³⁴S in the d5/2–s1/2–d3/2 shell model with a Gaussian force

³⁴S is modelled as eight protons and ten neutrons outside an inert ¹⁶O core, in the finite basis of the orbits 0d5/2, 1s1/2 and 0d3/2 at ε = 0, 0.9 and 5.1 MeV. They interact only through the force v exp(−r₁₂²/(0.8 b)²), for oscillator orbitals of length b, with v = −48, −32, 0 and 0 MeV in triplet-even, singlet-even, triplet-odd and singlet-odd states. Bound the ground-state energy E, the lowest of 4,206 levels.

Bounds are rounded outwards (lower ones down, upper ones up). Gaps come from the printed numbers, and each set of other percentages is rounded to sum to 100%, counting any unlisted rest.

Diagonal elements of the interaction V, in MeV:
d5/2–d5/2, J = 0…5: −1.87, −1.59, −0.57, −1.15, −0.30, −2.24
d5/2–s1/2, J = 2, 3: −0.83, −2.08 (T = 0) and −0.83, 0 (T = 1)
d5/2–d3/2, J = 1…4: −3.49, −1.78, −0.99, −2.24 (T = 0) and 0, −0.28, 0, −1.19 (T = 1)
s1/2–s1/2, J = 0, 1: −1.65, −2.47
s1/2–d3/2, J = 1, 2: −2.08, −1.25 (T = 0) and 0, −0.56 (T = 1)
d3/2–d3/2, J = 0…3: −1.25, −1.37, −0.33, −1.87
Between J = 0 pairs in d5/2, s1/2, d3/2, V ≈ [−1.87, −0.61, −1.53; −0.61, −1.65, −0.49; −1.53, −0.49, −1.25].

Average over all determinants of protons (d5/2)⁶ (s1/2)², neutrons (d5/2)⁶ (s1/2)² (d3/2)². Pair counts times means of the unrounded V, isospin 0 then 1, are 21·(−1.7831) + 45·(−0.4932) for d5/2–d5/2, 12·(−1.5622) + 36·(−0.3472) for d5/2–s1/2, 6·(−1.9360) + 18·(−0.5072) for d5/2–d3/2, 3·(−2.4696) + 3·(−1.6464) for s1/2–s1/2, 2·(−1.5622) + 6·(−0.3472) for s1/2–d3/2 and 1·(−0.4838) for d3/2–d3/2. With Σε = 13.8, this centroid gives E ≤ −115.86.

H is the sum over 153 pairs of V + (ε₁ + ε₂)/17, whose lowest eigenvalues, with their (J, T), are at least −4.968 (1, 0), −3.256 (0, 1), −3.014 (3, 0), −2.835 (2, 0), −2.718 (1, 0), −2.241 (5, 0), −1.941 (4, 0) and −1.879 (2, 1). So E ≥ 153·(−4.968) ≥ −760.11. By Yang's bound one pair state holds at most 18·8/(2·24) = 3 pairs, so filling the multiplets gives E ≥ 9·(−4.968) + 9·(−3.256) + 21·(−3.014) + 15·(−2.835) + 9·(−2.718) + 33·(−2.241) + 27·(−1.941) + 30·(−1.879) ≥ −387.03.

Minimizing ⟨H⟩ over two-body density matrices that obey necessary conditions gives a lower bound. Coupled to good angular momentum, the matrix has 63 entries, with ⟨T²⟩ ≥ 2. D, Q and G require ⟨O†O⟩ ≥ 0 for O = aa, a†a† and a†a, and T1 and T2 require ⟨O†O + OO†⟩ ≥ 0 for a†a†a† and a†a†a, in blocks labelled by the rank and isospin of O. Where a row's optimum clearly violates a block not yet imposed, one is named. The last row gives up isospin averaging, to fix exactly Z = 8 valence protons.
conditions | blocks, largest size | E ≥ | gap | violated eigenvalue | time
D | 10, 5 | −573.45 | 15517% | G(1, 0): −12 | 30 ms
DQ | 20, 5 | −146.79 | 956% | G(1, 0): −1.4 | 50 ms
DG | 22, 8 | −123.26 | 153% | Q(2, 0): −0.18 | 80 ms
DQG | 32, 8 | −120.72 | 66% | T2(3/2, 1/2): −0.11 | 0.1 s
+T1 | 45, 22 | −120.62 | 62% | T2(3/2, 1/2): −0.066 | 0.2 s
+T2 | 60, 66 | −119.69 | 31% | – | 1 s
+sharp Z | 64, 130 | −119.00 | 7.2% | – | 17 s
From above, Hartree–Fock (0.1 s) gives −116.37 and diagonalization (4,206 states, 0.7 s) gives −118.79. So −119.00 ≤ E ≤ −118.79 MeV, with the lower bound from the +sharp Z row, whose own certificate isn't printed. Gaps to that upper bound are shares of 2.93 MeV, the trial state's gain below the centroid.

In the trial state, the DQG certificate's squares make up its gap of 1.93 MeV (G 74%, Q 26%). Of its 12 G blocks, these matter most. Listed, from unrounded values, are the lowest eigenvalue at the DQ optimum, the MeV lost if the block is dropped, its squares' value in the trial state, and the main transitions in its leading square.
block | eigenvalue | loss | value | transitions
(1, 0) | −1.37 | 4.4 | 0.06 | 75% d5/2→d5/2, 10% d3/2→d3/2, 9% d3/2→d5/2
(1, 1) | −0.23 | 1.2 | 0.83 | 54% d3/2→d5/2, 23% d5/2→d5/2, 13% s1/2→s1/2
(3, 0) | −1.22 | 0.95 | 0.16 | 44% d5/2→d5/2, 37% d3/2→d5/2, 16% d3/2→d3/2
(2, 0) | −0.82 | 0.86 | 0.24 | 46% d3/2→d5/2, 34% d3/2→s1/2, 6% d5/2→s1/2
(2, 1) | −0.18 | 0.16 | 0.12 | 29% d3/2→s1/2, 27% d3/2→d5/2, 25% s1/2→d5/2
(0, 1) | −0.01 | 0.0089 | 0.02 | 99% d5/2→d5/2

The orbits' occupations (uncertified), and the number of pairs in the fullest J = 0 isotriplet, with I the total spin:
optimum | d5/2 | s1/2 | d3/2 | pairs | ⟨I²⟩
DQ | 9.95 | 3.39 | 4.66 | 11.11 | −113.7
DQG | 11.23 | 3.62 | 3.15 | 3.15 | 0.0
+T1 | 11.05 | 3.63 | 3.32 | 3.09 | 0.01
+T2 | 11.29 | 3.76 | 2.95 | 3.09 | 0.7
Hartree–Fock | 11.96 | 3.97 | 2.08 | 2.98 | 3.5
diagonalization | 11.59 | 3.87 | 2.53 | 3.07 | 0

Neighbouring nuclei, with the same H, have these two lower bounds and upper bound:
nucleus | DQG | +T2, proton number fixed exactly | E ≤
³²S | −104.04 | −102.43 | −102.06
³³S | −112.56 | −110.89 | −109.52
³⁴S | −120.72 | −119.00 | −118.79
³⁵S | −128.27 | −125.80 | −125.66
Removing a neutron from ³⁴S changes E by 7.90 to 9.48 MeV. E(³³S) + E(³⁵S) − 2E(³⁴S) is between 0.89 and 2.82, so ³⁴S lies below its neighbours' mean.